9 repelling beads joined by 13 springs

Classical beads a to i move in a plane. Each of the springs ab, af, ah, bc, bf, bi, cd, cg, ci, de, dg, ef, gh has the energy r²/2, and each of the 36 pairs of beads adds 1/r², r being their distance. Springs can cross. Enclose the lowest energy E₀.

Bounds are rounded outwards (lower ones down, upper ones up), the best c down, and energies in other dimensions up. Unless stated otherwise, gaps come from the printed bounds.

For any w > 0, 1/r² ≥ m(w) − wr²/2 with m = √(2w), and equality at w = 2/r⁴. Giving each pair a weight w leaves Σ m(w) plus a quadratic form in the positions, with the matrix Ω = L − L(w), where L is the springs' graph Laplacian and L(w) that of the weights. So Ω ⪰ 0 proves E₀ ≥ Σ m(w).

Equal weights. The degrees are 3, 4, 4, 3, 2, 3, 3, 2, 2, and det(λ − L) = λ(λ − 3)(λ − 4)(λ² − 6λ + 6)²(λ² − 7λ + 8). Its lowest nonzero root, 1.2679, must cover the eigenvalue 9w of L(w), so w = 0.1408 (rounded down) and E₀ ≥ 19.10.

Paths. There are 13, 18, 5 pairs at graph distances D = 1, 2, 3. Try w = c/D⁴. By Cauchy–Schwarz a pair's r² is at most D times the sum of r² along a shortest path, so it loads each spring there by c/D³, shared equally among such paths. The loads, divided by c, are
bc: 1 + 4/8 + (2/3)/27 = 1.5247
ah de ef gh: 1 + 3/8 + (5/3)/27 = 1.4367
ab bf cd cg: 1 + 3/8 + (5/6)/27 = 1.4059
af dg: 1 + 2/8 + (7/6)/27 = 1.2932
bi ci: 1 + 2/8 + 1/27 = 1.287
Loads up to 1 keep Ω ⪰ 0, so c ≈ 0.6559. The unrounded c gives m ≈ 1.1453, 0.2863, 0.1273 and E₀ ≥ 20.67. Testing Ω directly allows c = 0.7751, for 22.48.

Free weights. E is convex in the Gram matrix of the beads, so its minimum in 8 dimensions is easy to find, and its unrounded distances give the best w, here rounded down.
pairs | D | r | w | m | r in 2D
ab bf cd cg | 1 | 1.325 | 0.649 | 1.1393 | 1.11–1.88
af dg | 1 | 1.300 | 0.7 | 1.1832 | 1.09
ah de ef gh | 1 | 1.373 | 0.562 | 1.0602 | 1.42–1.50
bc | 1 | 1.351 | 0.6 | 1.0954 | 1.40
bi ci | 1 | 1.283 | 0.737 | 1.2141 | 1.29
ac bd bg cf | 2 | 2.153 | 0.0931 | 0.4315 | 2.31–2.58
ae dh eg fh | 2 | 2.343 | 0.0663 | 0.3641 | 1.34–2.41
ag df | 2 | 2.131 | 0.0969 | 0.4402 | 2.23–2.94
ai di fi gi | 2 | 2.510 | 0.0503 | 0.3172 | 2.39–3.12
be bh ce ch | 2 | 2.182 | 0.0882 | 0.4200 | 1.30–2.81
ad fg | 3 | 2.496 | 0.0515 | 0.3209 | 2.78
eh | 3 | 2.772 | 0.0338 | 0.2600 | 1.62
ei hi | 3 | 2.977 | 0.0254 | 0.2254 | 2.17–3.80
Ω has the diagonal 0.731, 1.002, 1.002, 0.731, 0.508, 0.731, 0.731, 0.508, 0.274, and exact elimination finds only the positive pivots 0.731, 0.834, 0.839, 0.598, 0.181, 0.002, 0.004, 0.0008. So E₀ ≥ 23.05. Weights of 14 digits (<0.01 s) give 23.06, and with the best of 150 descents in 2D,
23.06 ≤ E₀ ≤ 25.70.

Relative to the upper bound, the gap is 26% with equal weights, 20% with paths, 13% with the best c and 10% with free weights. The relaxed optimum spans 3 dimensions (numerically), with Σx² = 6.21, 5.53, 5.45 along its principal axes. The trial has Σx² = 10.6, 7.77. Of the gap, from unrounded values, 4.9% is the quadratic form Ω, and the tangents lose 95.1%, led by the rows of ab (27.3%), be (23.0%) and ae (19.4%). The best energies found in 1D (42.02) and in 3D (23.07) obey the same bound.